Three strictly correlated electrons in a dot of 16 squares

In the continuous plane, the density ρ is constant on unit squares, listed with their lowest corners: A (1,0) 0.1, B (2,0) 0.25, C (3,0) 0.3, D (0,1) 0.2, E (1,1) 0.1, F (2,1) 0.25, G (3,1) 0.25, H (0,2) 0.15, J (1,2) 0.1, K (2,2) 0.3, L (3,2) 0.25, M (4,2) 0.05, P (1,3) 0.1, Q (2,3) 0.3, R (3,3) 0.25, Y (4,3) 0.05. Pairs at distance d repel with w = 1/d. V is the least mean repulsion of any plan, a joint distribution of the 3 positions with density ρ.

Bounds on V are rounded outwards (lower ones down, upper ones up). Gaps come from the printed numbers.

With ∫rρ = (7.65, 6.1) and ∫r²ρ = 39.10, the mean d² of a pair is at most (39.10 − 95.73/3) = 7.19, which would need a fixed centre of mass. As w is falling and convex in d², V ≥ 1.118.

A plan on cell centres becomes a continuous one, with the same distances, when all particles slide together across their cells. This one gives V ≤ 1.307:
probability | cells | d² | repulsion, rounded
0.1 | AGQ | 5, 10, 5 | 0.447 + 0.316 + 0.447 = 1.210
0.05 | BKM | 4, 8, 4 | 0.500 + 0.354 + 0.500 = 1.354
0.05 | BKR | 4, 10, 2 | 0.500 + 0.316 + 0.707 = 1.523
0.05 | BKY | 4, 13, 5 | 0.500 + 0.277 + 0.447 = 1.224
0.1 | BLP | 5, 10, 5 | 0.447 + 0.316 + 0.447 = 1.210
0.1 | CDK | 10, 5, 5 | 0.316 + 0.447 + 0.447 = 1.210
0.05 | CFQ | 2, 10, 4 | 0.707 + 0.316 + 0.500 = 1.523
0.1 | CJL | 8, 4, 4 | 0.354 + 0.500 + 0.500 = 1.354
0.05 | CKR | 5, 9, 2 | 0.447 + 0.333 + 0.707 = 1.487
0.05 | DFR | 4, 13, 5 | 0.500 + 0.277 + 0.447 = 1.224
0.05 | DGQ | 9, 8, 5 | 0.333 + 0.354 + 0.447 = 1.134
0.1 | EGQ | 4, 5, 5 | 0.500 + 0.447 + 0.447 = 1.394
0.05 | FHL | 5, 2, 9 | 0.447 + 0.707 + 0.333 = 1.487
0.1 | FHR | 5, 5, 10 | 0.447 + 0.447 + 0.316 = 1.210

For a lower bound, take any plan and round each coordinate up or down at random, independently and without bias, to a mesh of spacing h. That adds a variance of h²/6 on average, so if w″ ≤ κ the repulsion rises by at most κh²/6 for each pair and axis, or κh² in all. Lowering 1/d to (3c² − d²)/(2c³) for d < c makes κ = 2/c³. Whatever the plan, each cell's weight goes equally to its corners, giving node occupations m. So for any potential u on the nodes, the rounded plan costs at least the mesh bound, Σmu + min(repulsion − Σu), minimized over all their configurations. For h = 1 and c = 2.5, with an optimal u rounded:
y = 0, x = 1, 2, 3, 4: m = 0.025, 0.0875, 0.1375, 0.075; u = 0.1, 0.207, 0.207, 0.12
y = 1, x = 0, 1, 2, 3, 4: m = 0.05, 0.1, 0.175, 0.2625, 0.1375; u = 0.053, 0.244, 0.4, 0.407, 0.272
y = 2, x = 0, 1, 2, 3, 4, 5: m = 0.0875, 0.1375, 0.1875, 0.2625, 0.1375, 0.0125; u = 0.087, 0.303, 0.476, 0.488, 0.316, 0.101
y = 3, x = 0, 1, 2, 3, 4, 5: m = 0.0375, 0.0875, 0.2, 0.275, 0.15, 0.025; u = 0.053, 0.244, 0.4, 0.407, 0.272, 0.078
y = 4, x = 1, 2, 3, 4, 5: m = 0.025, 0.1, 0.1375, 0.075, 0.0125; u = 0.1, 0.207, 0.207, 0.12, 0
Rounded down, Σmu is 0.9293 and the minimum is 0.2024, with particles at (2, 2), (2, 2) and (5, 3).

Finer meshes, with upper bounds from sliding plans across cells of side h (the best of which stands for V in gap/V), give
h | nodes | c | mesh bound | κh², rounded up | V ≥ | V ≤ | gap/V | time
1 | 26 | 2.5 | 1.131 | 0.128 | 1.003 | 1.307 | 25% | 0.03 s
1/2 | 83 | 2.3 | 1.180 | 0.042 | 1.138 | 1.243 | 8.5% | 0.1 s
1/3 | 172 | 2.2 | 1.196 | 0.021 | 1.175 | 1.235 | 4.9% | 0.8 s
1/4 | 293 | 2.1 | 1.206 | 0.014 | 1.192 | 1.232 | 3.2% | 4 s

Averages over the finest plan (uncertified):
one electron in | the others' centre | nearest neighbour
A, around (1.5, 0.5) | (2.9, 2.7) | 2.4
B, around (2.5, 0.5) | (2.8, 2.8) | 2.1
C, around (3.5, 0.5) | (2.3, 2.6) | 2.2
D, around (0.5, 1.5) | (3.1, 2.2) | 2.6
E, around (1.5, 1.5) | (3.2, 2.3) | 2.2
F, around (2.5, 1.5) | (2.5, 2.5) | 2.0
G, around (3.5, 1.5) | (1.9, 2.3) | 2.1
H, around (0.5, 2.5) | (3.1, 1.8) | 2.5
J, around (1.5, 2.5) | (3.3, 1.7) | 2.2
K, around (2.5, 2.5) | (2.8, 1.7) | 2.1
L, around (3.5, 2.5) | (1.9, 1.9) | 2.1
M, around (4.5, 2.5) | (2.3, 1.8) | 2.4
P, around (1.5, 3.5) | (2.9, 1.5) | 2.3
Q, around (2.5, 3.5) | (2.6, 1.3) | 2.1
R, around (3.5, 3.5) | (2.2, 1.5) | 2.1
Y, around (4.5, 3.5) | (2.5, 1.5) | 2.5